An electron in a hexagonal nanocrystal with 18 facets

In nm, the crystal is cut out by x ≤ 5, x + z ≤ 8 and 2x − z ≤ 9, with their images under rotations by 60° about z. Bound the lowest eigenvalue λ of the continuum −∇² with hard walls, and the confinement energy 38.1λ/m meV for an effective mass of m = 0.067 electron masses.

Bounds are rounded outwards (lower ones down, upper ones up). Gaps, percentages and energies in meV come from the printed bounds.

facet | copies | corners | area | distance from (0, 0, 3/2) | copies×area/distance
x = 5 | 6 | (5, −5√3/3, 1), (5, 5√3/3, 1), (5, 5√3/3, 3), (5, −5√3/3, 3) | 20√3/3 | 5 | 8√3
x + z = 8 | 6 | (5, −5√3/3, 3), (5, 5√3/3, 3), (0, 0, 8) | 25√6/3 | 13√2/4 | 200√3/13
2x − z = 9 | 6 | (0, 0, −9), (5, 5√3/3, 1), (5, −5√3/3, 1) | 25√15/3 | 21√5/10 | 500√3/21

The volume is 200√3/3 + 325√3/3 + 175√3 = 350√3, and a ball of that volume has a lower level (Faber–Krahn), so λ ≥ 0.3580. A trial state that is constant on scaled copies of the surface gives λ ≤ π²Σ(area/distance)/(3×volume) ≈ π²×81.743/(3×606.22), at most 0.4437.

The section at height z has the area S = 81√3/2 + 9√3 z + √3 z²/2 for −9 ≤ z ≤ 1, 50√3 for 1 ≤ z ≤ 3 and 128√3 − 32√3 z + 2√3 z² for 3 ≤ z ≤ 8. By Faber–Krahn in the plane it costs at least V = (2.4048255…)²π/S, so the lowest level of −f″ + Vf is a lower bound. With each slab's least V, integrate −f″ + Vf = 0.324f downwards from f(8) = 0:

down to z | largest S | V ≥ | −f′/f
7 | 3.464 | 5.24 | 2.27
6 | 13.86 | 1.31 | 1.11
5 | 31.18 | 0.582 | 0.665
4 | 55.43 | 0.327 | 0.401
3 | 86.60 | 0.209 | 0.199
2 | 86.60 | 0.209 | 0.066
1 | 86.60 | 0.209 | −0.051
0 | 86.60 | 0.209 | −0.180
−1 | 70.148 | 0.259 | −0.301
−2 | 55.43 | 0.327 | −0.427
−3 | 42.44 | 0.428 | −0.556
−4 | 31.18 | 0.582 | −0.652
−5 | 21.65 | 0.839 | −0.477
−6 | 13.86 | 1.31 | 0.435
−7 | 7.794 | 2.33 | 1.33
−8 | 3.464 | 5.24 | 2.20
−9 | 0.8660 | 20.9 | 4.54

With no node, λ ≥ 0.324. Among states even under x → −x and y → −y, Liu's Crouzeix–Raviart bound (12502 faces) puts the first two levels above 0.356 and 0.636. Given the second, Lehmann–Goerisch turns each Ritz upper bound into a lower one, here with polynomials on 70 tetrahedra:

degree | functions | lower | upper | gap/upper | time
2 | 85 | 0.368 | 0.397 | 7.3% | 20 ms
3 | 295 | 0.3845 | 0.3857 | 0.31% | 50 ms
4 | 710 | 0.38508 | 0.38531 | 0.060% | 0.1 s
6 | 2435 | 0.385216 | 0.385248 | 0.0083% | 0.7 s

With 0.385216 ≤ λ ≤ 0.385248, the energy is 219.055 to 219.074 meV, of which Faber–Krahn proves 93% and the slices 84%. The lowest level that is odd under x → −x lies in [0.7980, 0.7996], by the same method, so it is 234.71 to 235.65 meV higher.